Cluster expansion of a lattice gas on the oblique lattice: how to share the energy among clusters

The infinite oblique lattice consists of the integer points (x, y), with metric R² = 3x² + 2xy + 4y². Each site has an occupation n = 0 or 1, and H = Σ V nᵢnⱼ + Σ W nᵢnⱼnₖ − Σ μ nᵢ, counting each pair once, with couplings labelled by symmetry class. W₁ acts on every image of the triangle (0,0), (1,0), (0,1) (2 per site). W₂ acts on every image of the triangle (0,0), (1,0), (1,1) (2 per site).

class | R² | example | pairs per site
1 | 3 | (0,0) to (1,0) | 1
2 | 4 | (0,0) to (0,1) | 1
3 | 5 | (1,0) to (0,1) | 1

Bound the ground-state energy per site, E₀, for (V₁, V₂, V₃, W₁, W₂, μ) = (6, 1, −4, 3, 3, 19), (12, 4, 4, −1, 1, 33) and (3, 1, 2, 1, 1, 10).

With spatial averages θ = ⟨n⟩, P = ⟨nᵢnⱼ⟩ and T = ⟨nᵢnⱼnₖ⟩, the energy per site is E = V₁P₁ + V₂P₂ + V₃P₃ + 2W₁T₁ + 2W₂T₂ − μθ. If a cluster's energy ε averages to E over its symmetry images, then E₀ ≥ min ε. Equal shares divide each coefficient by the number of such terms in the cluster. Optimized shares, from a linear program, move weight between terms that are congruent under the lattice's symmetries. Consistent marginals also allow differences of congruent products that are not in H, which average to zero too. Every bound is checked exactly on all states. The clusters need not be nested, and a site's letter also stands for its value.

sites | cluster | terms in θ, P₁, P₂, P₃, T₁, T₂ | states up to symmetry
4 | a (0,0), b (1,0), c (0,1), d (1,1) | 4, 2, 2, 1, 2, 2 | 10
5 | a (0,−1), b (−1,0), c (0,0), d (1,0), e (0,1) | 5, 2, 2, 2, 2, 2 | 20
7 | a (1,0), b (2,0), c (0,1), d (1,1), e (2,1), f (0,2), g (1,2) | 7, 4, 4, 4, 6, 4 | 72
9 | a (0,0), b (1,0), c (2,0), d (0,1), e (1,1), f (2,1), g (0,2), k (1,2), l (2,2) | 9, 6, 6, 4, 8, 8 | 272
10 | a (0,0), b (1,0), c (2,0), d (−1,1), e (0,1), f (1,1), g (2,1), k (−1,2), l (0,2), m (1,2) | 10, 7, 6, 6, 10, 8 | 528

The 4-site cluster can be checked by hand. The table below lists its states up to symmetry, with their sums of the terms in θ, P₁, P₂, P₃, T₁, T₂, and their energies.
For (6, 1, −4, 3, 3, 19), equal shares for (θ, P₁, P₂, P₃, T₁, T₂) are (−19/4, 3, 1/2, −4, 3, 3), which gives ε₁ ≥ −27/2. Adding −(a + d) + (b + c), which averages to 0, gives ε₁′ ≥ −23/2.
For (12, 4, 4, −1, 1, 33), equal shares are (−33/4, 6, 2, 4, −1, 1), which gives ε₂ ≥ −33/2. Adding (a + d) − (b + c), which averages to 0, gives ε₂′ ≥ −59/4.
For (3, 1, 2, 1, 1, 10), equal shares are (−5/2, 3/2, 1/2, 2, 1, 1), which gives ε₃ ≥ −5. Adding (1/4)(a + d) − (1/4)(b + c), which averages to 0, gives ε₃′ ≥ −9/2.

abcd | sums of its terms | 4ε₁ | 4ε₁′ | 4ε₂ | 4ε₂′ | 2ε₃ | 4ε₃′
0000 | 0, 0, 0, 0, 0, 0 | 0 | 0 | 0 | 0 | 0 | 0
0001 | 1, 0, 0, 0, 0, 0 | −19 | −23 | −33 | −29 | −5 | −9
0010 | 1, 0, 0, 0, 0, 0 | −19 | −15 | −33 | −37 | −5 | −11
0011 | 2, 1, 0, 0, 0, 0 | −26 | −26 | −42 | −42 | −7 | −14
0101 | 2, 0, 1, 0, 0, 0 | −36 | −36 | −58 | −58 | −9 | −18
0110 | 2, 0, 0, 1, 0, 0 | −54 | −46 | −50 | −58 | −6 | −14
0111 | 3, 1, 1, 1, 1, 0 | −47 | −43 | −55 | −59 | −5 | −11
1001 | 2, 0, 0, 0, 0, 0 | −38 | −46 | −66 | −58 | −10 | −18
1011 | 3, 1, 1, 0, 0, 1 | −31 | −35 | −63 | −59 | −9 | −17
1111 | 4, 2, 2, 1, 2, 2 | −16 | −16 | −52 | −52 | 0 | 0

For (6, 1, −4, 3, 3, 19), take particles only where x + y ≡ 0 mod 2 (2-site cell). Its moments (θ, P₁, P₂, P₃, T₁, T₂) are (1/2, 0, 0, 1/2, 0, 0), so E₀ ≤ −23/2. The table gives a lowest state of each cluster under equal shares, and its lower bounds. Gaps, in brackets, are relative to the ordering energy (a uniformly random configuration’s energy minus this one’s), −29/4 + 23/2 = 17/4. Consistent marginals gain nothing over optimized shares on these clusters.

sites | lowest state | equal | optimized
4 | 0110 | −27/2 (47%) | −23/2
5 | 11011 | −96/5 (181%) | −35/3 (3.9%)
7 | 1010101 | −90/7 (32%) | −23/2
9 | 101010101 | −113/9 (25%) | −23/2
10 | 1011011101 | −446/35 (29%) | −23/2

So E₀ = −23/2. On 4 sites equal shares pick 0110, which, averaged over the cluster's symmetries, gives ⟨b⟩ = 1 but ⟨a⟩ = 0, although these are congruent.

For (12, 4, 4, −1, 1, 33), take vacancies only where 2x + y ≡ 0 mod 4 (4-site cell). Its moments are (3/4, 1/2, 1/2, 1/2, 1/4, 1/4), so E₀ ≤ −59/4. Gaps, in brackets, are relative to the ordering energy, −23/2 + 59/4 = 13/4. Consistent marginals gain nothing over optimized shares on these clusters.

sites | lowest state | equal | optimized
4 | 1001 | −33/2 (54%) | −59/4
5 | 11011 | −112/5 (235%) | −46/3 (18%)
7 | 1110111 | −121/7 (78%) | −59/4
9 | 101101101 | −58/3 (141%) | −59/4
10 | 1011011101 | −249/14 (93%) | −59/4

So E₀ = −59/4.

For (3, 1, 2, 1, 1, 10), take particles only where x ≡ 0 mod 2 (2-site cell). Its moments are (1/2, 0, 1/2, 0, 0, 0), so E₀ ≤ −9/2. Gaps, in brackets, are relative to the ordering energy, −3 + 9/2 = 3/2. Consistent marginals gain nothing over optimized shares on these clusters.

sites | lowest state | equal | optimized
4 | 1001 | −5 (33%) | −9/2
5 | 11011 | −6 (100%) | −14/3 (11%)
7 | 0110110 | −73/14 (48%) | −9/2
9 | 101101101 | −6 (100%) | −9/2
10 | 1010101101 | −5 (33%) | −9/2

So E₀ = −9/2.

The linear programs for the two largest clusters took 0.1 s on 9 sites and 0.2 s on 10 sites.